First hole band in a continuum model of alternately twisted trilayer MoTe₂ at 2°

Take a moiré period of 10.1 nm and a mass of 0.6 mₑ, rounded so that a wave p = (h, j), in reciprocal vectors 60° apart, costs 33|p|² = 33(h² + hj + j²) meV. Summing over g = (1, 0), (−1, 1), (0, −1), and with illustrative couplings, one valley's holes see −30 Σ cos(g·r + 75°) in layer 1, −60 Σ cos(g·r − 75°) in layer 2 and −30 Σ cos(g·r + 75°) in layer 3. Tunnelling out of layer 2 multiplies by −13 Σ exp(iq·r), over q = (−1/3, −1/3), (2/3, −1/3), (−1/3, 2/3). Bloch vector k has p = k + G + K in layers 1 and 3 and k + G − K in layer 2, with K = (1/3, 1/3). G is any reciprocal vector. With bands E₁(k) ≤ E₂(k) ≤ …, bound the first one's width W and the gap Δ = min E₂ − max E₁, and test whether the band is topological.

Bounds not marked as approximate are rounded outwards (lower ones down, upper ones up), scaled squared distances up and margins down. Percentages and bounds on W and Δ come from the printed numbers.

The potential is at least −127.3 and the tunnelling at most 55.2 in norm, so H ≥ 33|p|² − 182.5. Using that on the waves beyond a cutoff, in the Schur complement, gives a lower matrix to set against Ritz's. At Γ and ±K, combine each wave with its turns by 120°, which takes (1, 0) to (−1, 1), and by 240°, weighted by 1, ωᵐ and ω²ᵐ, with ω = exp(2πi/3). H conserves this rotation index m, and the waves with |p|² ≤ 1/3 give these small matrices:

k | m | layer: diagonal entry | size of coupling | lowest level ≤ | with more waves
Γ | 0 | 1: 11 − 30 cos 75° ≈ 3.235; 2: 11 − 60 cos 75° ≈ −4.529; 3: 11 − 30 cos 75° ≈ 3.235 | 26, 26 | −37.62 | [−54.13, −54.12]
Γ | 1 | 1: 11 − 30 cos 195° ≈ 39.978; 2: 11 − 60 cos 195° ≈ 68.956; 3: 11 − 30 cos 195° ≈ 39.978 | 13, 13 | 31.06 | [−30.90, −30.89]
Γ | 2 | 1: 11 − 30 cos 315° ≈ −10.21; 2: 11 − 60 cos 315° ≈ −31.43; 3: 11 − 30 cos 315° ≈ −10.21 | 13, 13 | −42.04 | [−69.55, −69.54]
K | 0 | 1: 11 − 30 cos 75° ≈ 3.24; 2: 0; 3: 11 − 30 cos 75° ≈ 3.24 | 13√3, 13√3 | −30.26 | [−70.59, −70.58]
K | 1 | 1: 11 − 30 cos 315° ≈ −10.21; 3: 11 − 30 cos 315° ≈ −10.21 | 0 | −10.21 | [−30.11, −30.10]
K | 2 | 1: 11 − 30 cos 195° ≈ 39.98; 3: 11 − 30 cos 195° ≈ 39.98 | 0 | 39.98 | [−29.77, −29.76]
−K | 0 | 1: 0; 2: 11 − 60 cos 75° ≈ −4.53; 3: 0 | 13√3, 13√3 | −34.18 | [−55.00, −54.99]
−K | 1 | 2: 11 − 60 cos 315° ≈ −31.426 | – | −31.42 | [−69.49, −69.48]
−K | 2 | 2: 11 − 60 cos 195° ≈ 68.96 | – | 68.96 | [−29.19, −29.18]

In the whole zone |k| ≤ 1/√3, and one lower matrix serves for all levels below −49 if the omitted waves lie higher:

waves | omitted waves at least | upper − lower for E₁ and E₂ at the corners
36 | 33(√(13/3) − 1/√3)² − 182.5 ≈ −108 | no bound
63 | 33(√(19/3) − 1/√3)² − 182.5 ≈ −58 | no bound
108 | 33(√(31/3) − 1/√3)² − 182.5 ≈ 47 | up to about 0.32
162 | 33(√(49/3) − 1/√3)² − 182.5 ≈ 214 | up to about 0.0045
270 | 33(√(76/3) − 1/√3)² − 182.5 ≈ 473 | up to about 7.8×10⁻⁶

The rotations and a mirror with complex conjugation leave 1/6 of the zone, a triangle with corners Γ = (0, 0), K′ = (2/3, −1/3) and K = (1/3, 1/3) (K′ is equivalent to −K). Cut it into cells, and let μ ≤ E₁ be the lower matrix's least eigenvalue. For any point c, μ − 33|k − c|² is concave in k, so its least value at the corners bounds the whole cell. With rounded entries, four triangles give E₁ ≥ −72.27:

corners | μ there | c | 33 × squared distance to c | least difference
Γ, (1/3, −1/6), (1/6, 1/6) | −69.55, −69.65, −70.04 | (0.17, 0.02) | 1.08, 1.03, 0.70 | −70.74
(1/6, 1/6), (1/3, −1/6), K | −70.04, −69.65, −70.59 | (0.33, 0.11) | 0.69, 2.50, 1.68 | −72.27
(1/3, −1/6), (1/2, 0), K | −69.65, −70.02, −70.59 | (0.33, 0.11) | 2.50, 0.74, 1.68 | −72.27
(1/3, −1/6), K′, (1/2, 0) | −69.65, −69.49, −70.02 | (0.49, −0.13) | 1.05, 1.21, 0.61 | −70.70

From above, freeze each cell's lowest state at its centre. Its energy is convex in k, so the corners prove E₁ ≤ −67.29:

corners | frozen state's energy there
Γ, (1/3, −1/6), (1/6, 1/6) | −68.52, −68.73, −68.98
(1/6, 1/6), (1/3, −1/6), K | −69.77, −67.30, −68.73
(1/3, −1/6), (1/2, 0), K | −67.29, −69.76, −68.75
(1/3, −1/6), K′, (1/2, 0) | −68.72, −68.45, −68.96

E₂ is bounded from below like E₁, after adding to the lower matrix a large multiple of the projector on the centre's lowest state, which has rank one. Conversely, E₁ ≤ −70.58702 at K, E₁ ≥ −69.48171 at −K and E₂ ≤ −54.99509 at K′, so Δ ≤ 14.48662 and W ≥ 1.10531. The slack is the distance to that, as a share of it. Now bisect the worst cell repeatedly, each half keeping its parent's bound if that is better. Here the corner values and distances aren't rounded.

triangles, at most | min E₁ ≥ | max E₁ ≤ | min E₂ ≥ | W ≤ | slack | time
4 | −72.21 | −67.29 | −55.54 | 4.92 | 345% | 2.1 s
16 | −70.62 | −68.94 | −55.00 | 1.68 | 52% | 9.6 s
64 | −70.5871 | −69.4725 | −54.9958 | 1.1146 | 0.84% | 25 s
256 | −70.58704 | −69.48170 | −54.99575 | 1.10534 | 0.0027% | 38 s

So 1.10531 ≤ W ≤ 1.10534 and 14.48595 ≤ Δ ≤ 14.48662 meV. The band is isolated, with Δ/W ≥ 13, and has m = 2, 0 and 1 at Γ, K and −K. Up to sign, their sum is the Chern number modulo 3, so that is a multiple of 3, perhaps zero.

As the tunnelling varies from its 13 meV, these are the lowest state's m and the least margin by which it lies below the next:

tunnelling | Γ | K | −K
2 | 2, by 43 | 0, by 44 | 1, by 41
5 | 2, by 37 | 0, by 44 | 1, by 35
12 | 2, by 18 | 0, by 23 | 1, by 17
30 | 0, by 31 | 0, by 40 | 0, by 32

So bands 1 and 2 touch at Γ and −K between 12 and 30.